3-state Potts model on the triangular lattice, with J₁, J₂, J₃ and J₄

The infinite triangular lattice consists of the integer points (x, y), with metric R² = x² + xy + y². Each site has one of 3 colours s, and H = Σ J δ(sᵢ, sⱼ), counting each pair once, with couplings labelled by symmetry class.

class | R² | example | pairs per site
1 | 1 | (0,0) to (1,0) | 3
2 | 3 | (0,0) to (1,1) | 3
3 | 4 | (0,0) to (2,0) | 3
4 | 7 | (0,0) to (2,1) | 6

Bound the ground-state energy per site, E₀, for (J₁, J₂, J₃, J₄) = (6, 3, 1, 1), (4, 4, 4, 1) and (4, 1, 4, −4).

With spatial averages P = ⟨δ(sᵢ, sⱼ)⟩, the energy per site is E = 3J₁P₁ + 3J₂P₂ + 3J₃P₃ + 6J₄P₄. An inequality that holds in every state of a small cluster can be averaged over all the cluster's symmetry images. That makes it a linear constraint on these moments in any configuration, periodic or not. Below, a, b, c, … are the values on a cluster's sites, in order, and brackets give the classes of their pairs. Each step adds a constraint that the last optimum violates, and minimizes E again. The steps were picked from a wider search, with the final certificate known.

For (6, 3, 1, 1), E = 18P₁ + 9P₂ + 3P₃ + 6P₄. Term by term, E ≥ 0 at the moments (P₁, P₂, P₃, P₄) = (0, 0, 0, 0).
On the rhombus a (0,0), b (1,0), c (0,1), d (1,1) [ab, ac, bc, bd, cd in class 1; ad in 2], unit weights give ⟨Σ N²⟩ = 4 + 10P₁ + 2P₂ ≥ 4+1+1, or L₁ = −1 + 5P₁ + P₂ ≥ 0. Here N is the total weight of the sites of one colour, and 3 integers with a given sum have the least Σ N² when as equal as possible. It was −1 at the last optimum; now linear programming gives E ≥ 18/5 at (1/5, 0, 0, 0).
On the 4-site cluster a (2,−1), b (−1,0), c (0,0), d (1,1) [bc in 1; ac, ad, cd in 2; ab, bd in 4], unit weights give ⟨Σ N²⟩ = 4 + 2P₁ + 6P₂ + 4P₄ ≥ 4+1+1, or L₂ = −1 + P₁ + 3P₂ + 2P₄ ≥ 0. It was −4/5; now E ≥ 36/7 at (1/7, 2/7, 0, 0).
On the rectangle a (0,0), b (2,0), c (−1,2), d (1,2) [ac, bd in 2; ab, cd in 3; ad, bc in 4], unit weights give ⟨Σ N²⟩ = 4 + 4P₂ + 4P₃ + 4P₄ ≥ 4+1+1, or L₃ = −1 + 2P₂ + 2P₃ + 2P₄ ≥ 0. It was −3/7; now E ≥ 81/14 at (1/7, 2/7, 3/14, 0).
On a (1,0), b (2,0), c (−1,1), d (0,3) [ab in 1; ac in 2; ad, bc, bd, cd in 4], unit weights give ⟨Σ N²⟩ = 4 + 2P₁ + 2P₂ + 8P₄ ≥ 4+1+1, or L₄ = −1 + P₁ + P₂ + 4P₄ ≥ 0. It was −4/7; now E ≥ 6 at (1/6, 1/6, 1/6, 1/6).
On a (0,0), b (1,0), c (2,0), d (0,1), e (1,1) [ab, ad, bc, bd, be, ce, de in 1; ae, cd in 2; ac in 3], unit weights give ⟨Σ N²⟩ = 5 + 14P₁ + 4P₂ + 2P₃ ≥ 4+4+1, or L₅ = −2 + 7P₁ + 2P₂ + P₃ ≥ 0. It was −1/3; now E ≥ 237/35 at (3/14, 11/70, 13/70, 11/70).
On a (2,0), b (3,0), c (0,1), d (0,2), e (1,3) [ab, cd in 1; ac, de in 2; ad in 3; ae, bc, bd, be, ce in 4], unit weights give ⟨Σ N²⟩ = 5 + 4P₁ + 4P₂ + 2P₃ + 10P₄ ≥ 4+4+1, or L₆ = −2 + 2P₁ + 2P₂ + P₃ + 5P₄ ≥ 0. It was −2/7; now E ≥ 7 at (1/6, 1/6, 1/2, 1/6).
On a (2,−1), b (−1,0), c (0,0), d (1,0), e (−1,1), f (0,1), g (1,1), k (0,2) [ad, bc, be, cd, ce, cf, df, dg, ef, fg, fk, gk in 1; ac, ag, bf, cg, de, dk, ek in 2; af, bd, ck, eg in 3; ab, ae, ak, bg, bk in 4], unit weights give ⟨Σ N²⟩ = 8 + 24P₁ + 14P₂ + 8P₃ + 10P₄ ≥ 9+9+4, or L₇ = −7 + 12P₁ + 7P₂ + 4P₃ + 5P₄ ≥ 0. It was −1; now E ≥ 31/4 at (1/6, 1/6, 3/4, 1/6).
The certificate is E − 31/4 = (13/8)L₁ + (5/8)L₂ + (1/4)L₄ + (3/4)L₇, in which no term is negative. From above, a search of periodic cells suggests colour 1 at (0,0), (2,0), (0,2), (1,2); colour 2 at (3,0), (1,1), (3,1), (1,3); otherwise colour 3, with periods (2,2), (−2,4) (12-site 2√3×2√3 cell). Per cell 6 of 36, 6 of 36, 27 of 36 and 12 of 72 pairs are alike, which matches the optimum, so E₀ = 31/4.
Relative to the ordering energy (a uniformly random configuration’s energy minus this one’s), 12 − 31/4 = 17/4, the gap went 182%, 98%, 61%, 46%, 41%, 23%, 18%, 0, and dropping one constraint reopens it to 11% (L₁), 5.9% (L₂), 1.5% (L₄) or 18% (L₇). For general couplings the multipliers are (5J₁ − J₂ − 12J₃ − 2J₄)/8 on L₁, (10J₂ − 2J₁ − 9J₃ − 4J₄)/8 on L₂, (J₁ − 5J₂ − 3J₃ + 14J₄)/8 on L₄ and 3J₃/4 on L₇. Varying J₃ alone, the proof holds for 0 ≤ J₃ ≤ 14/9. Below 0 the structure is beaten by colour 1 at (0,0); colour 2 at (0,1); otherwise colour 3, with periods (2,0), (0,2) (4-site 2×2 cell), with moments (1/6, 1/6, 1, 1/6). Above 14/9 it is beaten by colour 1 where x − y ≡ 0 mod 3; colour 2 for 2; otherwise colour 3 (3-site √3×√3 cell), with moments (0, 1, 0, 0).

For (4, 4, 4, 1), E = 12P₁ + 12P₂ + 12P₃ + 6P₄. With L₁ to L₇, E ≥ 15/2 at (3/8, 0, 0, 1/2).
On a (0,0), b (1,0), c (2,0), d (0,2) [ab, bc in 1; bd in 2; ac, ad, cd in 3], unit weights give ⟨Σ N²⟩ = 4 + 4P₁ + 2P₂ + 6P₃ ≥ 4+1+1, or L₈ = −1 + 2P₁ + P₂ + 3P₃ ≥ 0. It was −1/4; now E ≥ 153/19 at (29/76, 0, 3/38, 8/19).
On a (0,0), b (1,0), c (2,0), d (2,1), e (−1,2), f (0,2), g (1,2) [ab, bc, cd, dg, ef, fg in 1; ae, bd, bf, cg, df in 2; ac, af, be, bg, cf, eg in 3; ad, ag, ce, de in 4], unit weights give ⟨Σ N²⟩ = 7 + 12P₁ + 10P₂ + 12P₃ + 8P₄ ≥ 9+4+4, or L₉ = −5 + 6P₁ + 5P₂ + 6P₃ + 4P₄ ≥ 0. It was −21/38; now E ≥ 360/41 at (23/82, 0, 6/41, 25/41).
On the centred triangle a (1,−1), b (−1,0), c (0,0), d (0,1) [ac, bc, cd in 1; ab, ad, bd in 2], unit weights give ⟨Σ N²⟩ = 4 + 6P₁ + 6P₂ ≥ 4+1+1, or L₁₀ = −1 + 3P₁ + 3P₂ ≥ 0. It was −13/82; now E ≥ 53/6 at (1/3, 0, 1/9, 7/12).
On the centred hexagon a (1,0), b (2,0), c (0,1), d (1,1), e (2,1), f (0,2), g (1,2) [ab, ac, ad, bd, be, cd, cf, de, df, dg, eg, fg in 1; ae, af, bc, bg, cg, ef in 2; ag, bf, ce in 3], weights 1, 1, 1, −1, 1, 1, 1 give ⟨Σ N²⟩ = 7 + 12P₂ + 6P₃ ≥ 4+4+1, or L₁₁ = −1 + 6P₂ + 3P₃ ≥ 0. It was −2/3; now E ≥ 173/19 at (115/456, 23/228, 5/38, 125/228).
On a (2,−1), b (0,0), c (1,0), d (2,0), e (0,1), f (2,1), g (0,2), k (1,2) [ac, ad, bc, be, cd, ce, df, eg, fk, gk in 1; ab, cf, cg, de, dk, ek, fg in 2; ae, af, bd, bg, ck, dg, ef in 3; ag, ak, bf, bk in 4], unit weights give ⟨Σ N²⟩ = 8 + 20P₁ + 14P₂ + 14P₃ + 8P₄ ≥ 9+9+4, or L₁₂ = −7 + 10P₁ + 7P₂ + 7P₃ + 4P₄ ≥ 0. It was −25/38; now E ≥ 19/2 at (5/12, 1/6, 0, 5/12).
The certificate is E − 19/2 = (3/4)L₉ + (1/2)L₁₁ + (3/4)L₁₂ + (3/4)P₃. Take colour 1 at (0,0), (2,1), (1,2), (1,3); colour 2 at (1,0), (2,0), (0,1), (1,1); otherwise colour 3, with periods (2,2), (−2,4) (12-site 2√3×2√3 cell). Per cell 15 of 36, 6 of 36, 0 of 36 and 30 of 72 pairs are alike, which matches the optimum, so E₀ = 19/2.
Relative to the ordering energy, 14 − 19/2 = 9/2, the gap went 44%, 32%, 16%, 15%, 8.8%, 0, and dropping one constraint reopens it to 2.2% (L₉), 11% (L₁₁) or 8.8% (L₁₂). As P₄ = 5/12 + (5/8)L₉ − (1/12)L₁₁ − (3/8)L₁₂ − (7/8)P₃, any configuration within ε of E₀ has 5/12 − (7/6)ε ≤ P₄ ≤ 5/12 + (5/6)ε.

For (4, 1, 4, −4), E = 12P₁ + 3P₂ + 12P₃ − 24P₄. With L₁ to L₁₂, E ≥ −21 at (0, 1, 0, 1).
On (0,0), (2,1), (1,2) [bc in 1; ab, ac in 4], weights −1, 1, 1 give ⟨Σ N²⟩ = 3 + 2P₁ − 4P₄ ≥ 1, or L₁₃ = 1 + P₁ − 2P₄ ≥ 0. It was −1; now E ≥ −23/2 at (5/12, 1/6, 0, 17/24).
On (1,0), (3,1), (0,2) [ac in 2; ab, bc in 4], weights 1, −1, 1 give ⟨Σ N²⟩ = 3 + 2P₂ − 4P₄ ≥ 1, or L₁₄ = 1 + P₂ − 2P₄ ≥ 0. It was −1/4; now E ≥ −11 at (1/3, 1/3, 0, 2/3).
On a (0,0), b (2,0), c (2,1), d (0,2) [bc in 1; cd in 2; ab, ad, bd in 3; ac in 4], weights 1, 1, −1, 1 give ⟨Σ N²⟩ = 4 − 2P₁ − 2P₂ + 6P₃ − 2P₄ ≥ 1+1, or L₁₅ = 1 − P₁ − P₂ + 3P₃ − P₄ ≥ 0. It was −1/3; now E ≥ −115/11 at (3/11, 3/11, 2/33, 7/11).
On a (2,−2), b (0,0), c (1,0), d (2,0), e (0,1), f (1,1), g (−2,2), k (0,2), l (2,2), with [ab] for δ(a, b), add these lines, whose means follow the arrows:
  [bc] + [be] + [cd] + [ce] + [cf] + [df] + [ef] + [ek] + [fk] → 9P₁
  2([ac] + [eg] + [fl]) − 2([bf] + [ck] + [de]) → 0, in class 2
  3([ab] + [ad] + [bd] + [bg] + [bk] + [dk] + [dl] + [gk] + [kl]) → 27P₃
  −3([ae] + [af] + [cg] + [cl] + [el] + [fg]) → −18P₄
Over 3⁹ states the least sum is −6, so L₁₆ = 2 + 3P₁ + 9P₃ − 6P₄ ≥ 0. It was −5/11; now E ≥ −10 at (2/9, 2/9, 1/9, 11/18).
On a (2,−1), b (1,0), c (2,0), d (−1,1), e (1,1), f (3,1), g (0,2), k (1,2), l (0,3), add:
  [ab] + [ac] + [bc] + [be] + [ce] + [eg] + [ek] + [gk] + [gl] + [kl] → 10P₁
  2([bd] + [cf] + [dg] + [fk]) + [bg] + [ck] − 2([ae] + [el]) → 6P₂
  2([de] + [ef]) + [bk] + [cg] → 6P₃
  −([bf] + [cd] + [dk] + [fg]) − 2([ag] + [ak] + [bl] + [cl]) − 3([ad] + [af] + [dl] + [fl]) → −24P₄
Over 3⁹ states the least sum is −10, so L₁₇ = 5 + 5P₁ + 3P₂ + 3P₃ − 12P₄ ≥ 0. It was −2/9; now E ≥ −206/21 at (4/21, 2/7, 1/9, 25/42).
On a (2,−1), b (0,0), c (1,0), d (2,0), e (3,0), f (0,1), g (2,1), k (−1,2), l (0,2), m (1,2), o (2,2), p (0,3), add:
  7([cd] + [cf] + [dg] + [fl] + [gm] + [lm]) + 5([ac] + [ad] + [bc] + [bf] + [de] + [eg] + [fk] + [go] + [kl] + [lp] + [mo] + [mp]) → 102P₁
  2([ab] + [ae] + [bk] + [eo] + [kp] + [op]) − ([cg] + [cl] + [df] + [dm] + [fm] + [gl]) → 6P₂
  7([af] + [ag] + [bd] + [bl] + [ce] + [ck] + [do] + [em] + [fp] + [gp] + [km] + [lo]) + 2([cm] + [dl] + [fg]) → 90P₃
  −6([al] + [am] + [bg] + [bm] + [co] + [cp] + [dk] + [dp] + [ef] + [el] + [fo] + [gk]) → −72P₄
Over 3¹² states the least sum is −8, so L₁₈ = 4 + 51P₁ + 3P₂ + 45P₃ − 36P₄ ≥ 0. It was −13/7; now E ≥ −995/102 at (25/102, 31/102, 1/9, 127/204).
The certificate is E + 995/102 = (52/17)L₁₃ + (44/51)L₁₆ + (33/34)L₁₇ + (1/34)L₁₈. Take colour 1 where 11x − y ≡ 0, 1, 5, 9, 10, 14, 19, 21, 26 mod 30; colour 2 for 4, 6, 11, 15, 16, 20, 24, 25, 29; otherwise colour 3 (30-site cell). Per cell 26 of 90, 26 of 90, 10 of 90 and 112 of 180 pairs are alike, and the moments are (13/45, 13/45, 1/9, 28/45), so −995/102 ≤ E₀ ≤ −139/15. The gap, (52/17)·(2/45) + (44/51)·(2/15) + (33/34)·(8/45) + (1/34)·(11/5) = 83/170, comes from L₁₃ = 2/45, L₁₆ = 2/15, L₁₇ = 8/45 and L₁₈ = 11/5. The search did not close it.
Relative to the ordering energy, 1 + 139/15 = 154/15, the gap went 114%, 22%, 17%, 12%, 7.1%, 5.3%, 4.8%, and dropping one constraint widens it to 15% (L₁₃), 6.7% (L₁₆), 6.3% (L₁₇) or 5.3% (L₁₈). The simpler choice of colour 1 where x − y ≡ 0 mod 5; colour 2 for 3, 4; otherwise colour 3 (5-site cell) has moments (4/15, 1/3, 2/15, 3/5), so the certificate's nonzero terms are L₁₃ = 1/15, L₁₆ = 2/5, L₁₇ = 8/15 and L₁₈ = 3, and it lies (52/17)·(1/15) + (44/51)·(2/5) + (33/34)·(8/15) + (1/34)·3 = 589/510 above the lower bound.

The searches whose results were kept took 1 s.